Weighted clusters for the mixed-field Ising antiferromagnet on the simplex-decorated NbO net, J = (1, 1, 1), g = 3, h = 0.8

Spins 1/2 with Pauli matrices X, Y, Z sit on the infinite NbO net with every site replaced by a fully connected group of sites, one for each of its bonds. Its 3D cell has twelve sites (A1 to A12), and A7(−1,−1,0) is A7 shifted by (−1,−1,0) cells. Each cell's 24 bonds form three symmetry classes:
class 1, J₁ = 1: A1–A3, A1–A4, A2–A3, A2–A4, A5–A6, A5–A8, A6–A7, A7–A8, A9–A10, A9–A12, A10–A11, A11–A12 (making squares)
class 2, J₂ = 1: A1–A2, A3–A4, A5–A7, A6–A8, A9–A11, A10–A12 (making dimers)
class 3, J₃ = 1: A1–A7(−1,−1,0), A2–A5, A3–A9, A4–A11(−1,0,−1), A6–A10(0,1,0), A8–A12(0,0,−1) (making dimers)
H = Σ J ZᵢZⱼ − h Σ Xᵢ − g Σ Zᵢ counts each bond once, with g = 3 and h = 0.8. Bound the ground-state energy per site, e.

Bounds are rounded outwards (lower ones down, upper ones up). Gaps and percentages come from the printed numbers.

Let z₁, z₂, z₃ be the means of ⟨ZZ⟩ over each class, x that of ⟨X⟩ over the sites and m that of ⟨Z⟩ over the sites. Then e = z₁ + 0.5 z₂ + 0.5 z₃ − 0.8 x − 3m. A site's X term anticommutes with its half of its bonds plus its Z term, of norm 5. Their squares add, so e ≥ −√(0.8² + 5²) ≥ −5.0636.

Any state bounds e from above. These repeat a unit along the given cell vectors, perhaps with commuting or disjoint gates on top, so that interval arithmetic can evaluate them on the infinite lattice.
optimized unit | repeated by | e ≤
twelve unentangled spins | (1,0,0) (0,1,0) (0,0,1) | −1.7509
twelve spins with 24 commuting gates exp(−iθSᶻSᶻ), one a bond, in local axes | (1,0,0) (0,1,0) (0,0,1) | −1.8352
one 16-site and one 8-site cluster | (1,1,2) (1,0,0) (0,1,0) | −1.8424
one 12-site cluster joined by three 4-site gates | (1,0,0) (0,1,0) (0,0,1) | −1.8748

For Anderson's cluster bound, spread one cell's total couplings, 12 for z₁, 6 for z₂, 6 for z₃, −9.6 for x and −36 for m, over the matching terms in a cluster, to make an operator W. Averaged over its symmetry copies, ⟨W⟩ = 12e in the ground state, so e ≥ λ/12 for its lowest eigenvalue λ. The weights can be tuned, and other terms added with weights that cancel over equivalent places, since neither changes that average. These are five of 37 clusters tried with tuned weights, each the best trade-off of bound and simplicity in its size range, except IV, picked as a weaker contrast:
I, a class-2 bond with its four neighbours: A1, A2, A3, A4, A5, A7(−1,−1,0)
II, a tetrahedron with its four neighbours: A1, A2, A3, A4, A5, A9, A7(−1,−1,0), A11(−1,0,−1)
III, a class-2 bond with its four neighbours and four further sites: A1, A2, A3, A4, A5, A7(−1,−1,0), A9, A11(−1,0,−1), A7, A5(−1,−1,0)
IV, a class-2 bond with two of its four neighbours and six further sites: A1, A2, A5, A7(−1,−1,0), A7, A5(−1,−1,0), A6, A8, A6(−1,−1,0), A8(−1,−1,0)
V, a tetrahedron with its four neighbours and four further sites: A1, A2, A3, A4, A5, A9, A7(−1,−1,0), A11(−1,0,−1), A7, A11, A5(−1,−1,0), A9(−1,0,−1)

The table has certified lower bounds on e, with the number of free weights in brackets. The gap is from a row's best bound to the best trial state's energy, relative to that energy's magnitude, 1.8748.
cluster | sites | bonds by class | equal weights | tuned weights | added pair terms | added three-site terms | gap | seconds
I | 6 | 4+2+2 | −2.2876 | −1.8920 (5) | −1.8863 (10) | −1.8861 (20) | 0.60% | 0.4
II | 8 | 4+2+4 | −2.3461 | −1.8823 (2) | −1.8815 (3) | none free | 0.36% | 0.4
III | 10 | 4+4+4 | −2.4772 | −1.8822 (11) | −1.8807 (45) | not run | 0.31% | 6
IV | 10 | 8+5+2 | −2.3388 | −1.9002 (9) | −1.8854 (28) | −1.8849 (80) | 0.54% | 15
V | 12 | 4+6+4 | −2.6610 | −1.8822 (5) | −1.8806 (16) | not run | 0.31% | 9
On V, tuned weights close 99% of the gap from −2.6610 and added pair terms 0.20%.

Number the sites of II from 1 to 8. Each row's terms share its weight evenly.
for | terms | equal weight | mean in a ground state of that W | tuned weight
z₁ | 1–3, 1–4, 2–3, 2–4 | 12 | −0.152 | 12
z₂ | 1–2, 3–4 | 6 | −0.152 | 6
z₃ | 1–7, 2–5, 3–6, 4–8 | 6 | 0.210 | 6
x | 1, 2, 3, 4 | −4.8 | 0.783 | −9.5
x | 5, 6, 7, 8 | −4.8 | 0.301 | −0.1
m | 1, 2, 3, 4 | −18 | 0.243 | −31.5
m | 5, 6, 7, 8 | −18 | 0.951 | −4.5
Equal weights let m be 0.243 on site 1 but 0.951 on the equivalent site 5. Tuning gives these two terms the weights −7.9 and −1.1, and both means become 0.487 in a mixture of the tuned W's lowest states. With these rounded weights, interval Cholesky factorization proves W ≥ −22.5889, so e ≥ −1.8825. The table's −1.8823 comes from a separate certificate, with the weights tuned to seven decimals.

That optimum still tells apart operators that the lattice makes equivalent. Added terms equalize the set below.
added terms | mean beforehand | weight
X₁Z₇, X₂Z₅, X₃Z₆, X₄Z₈ | 0.501 | −1
Z₂X₅, Z₃X₆, Z₁X₇, Z₄X₈ | 0.522 | 1
The seven earlier weights are now 12, 6, 6, −8.7, −0.9, −31.9, −4.1. With this rounding, W ≥ −22.5776, so e ≥ −1.8815, a gain of 0.001.

The best lower bound is the table's entry for V with added pair terms, whose certificate isn't printed. So −1.8806 ≤ e ≤ −1.8748, which is 0.1239 to 0.1297 below the unentangled state's −1.7509. Diagonalizing 12 sites with periods (1,0,0) (0,1,0) (0,0,1) gives an uncertified −1.8795.
uncertified mean | optimum of cluster V | best trial state | difference × coefficient in e
z₁ | 0.0929 | 0.1055 | 0.0126
z₂ | 0.0972 | 0.1065 | 0.0047
z₃ | 0.0332 | 0.0555 | 0.0112
x | 0.7151 | 0.7202 | −0.0041
m | 0.4888 | 0.4951 | −0.0189
The last column adds up to 0.0055, which differs from cluster V's gap of 0.0058 owing to rounding.

Retuning cluster III, without added terms, at other values of h gives these bounds, beside some of its uncertified means:
h | e ≥ | x
0.2 | −1.5355 | 0.34
0.4 | −1.6253 | 0.54
0.6 | −1.7453 | 0.65
1 | −2.0296 | 0.76
1.2 | −2.1839 | 0.79
1.6 | −2.5071 | 0.83
Used as a trial state at another h, the original ground state has energy e + (−x)(h − 0.8), which can't be below that row's bound. Since e ≤ −1.8748, h = 1.2 gives x ≤ (−2.1839 + 1.8748)/(−0.4) ≤ 0.773 and h = 0.6 gives x ≥ (−1.7453 + 1.8748)/0.2 ≥ 0.647.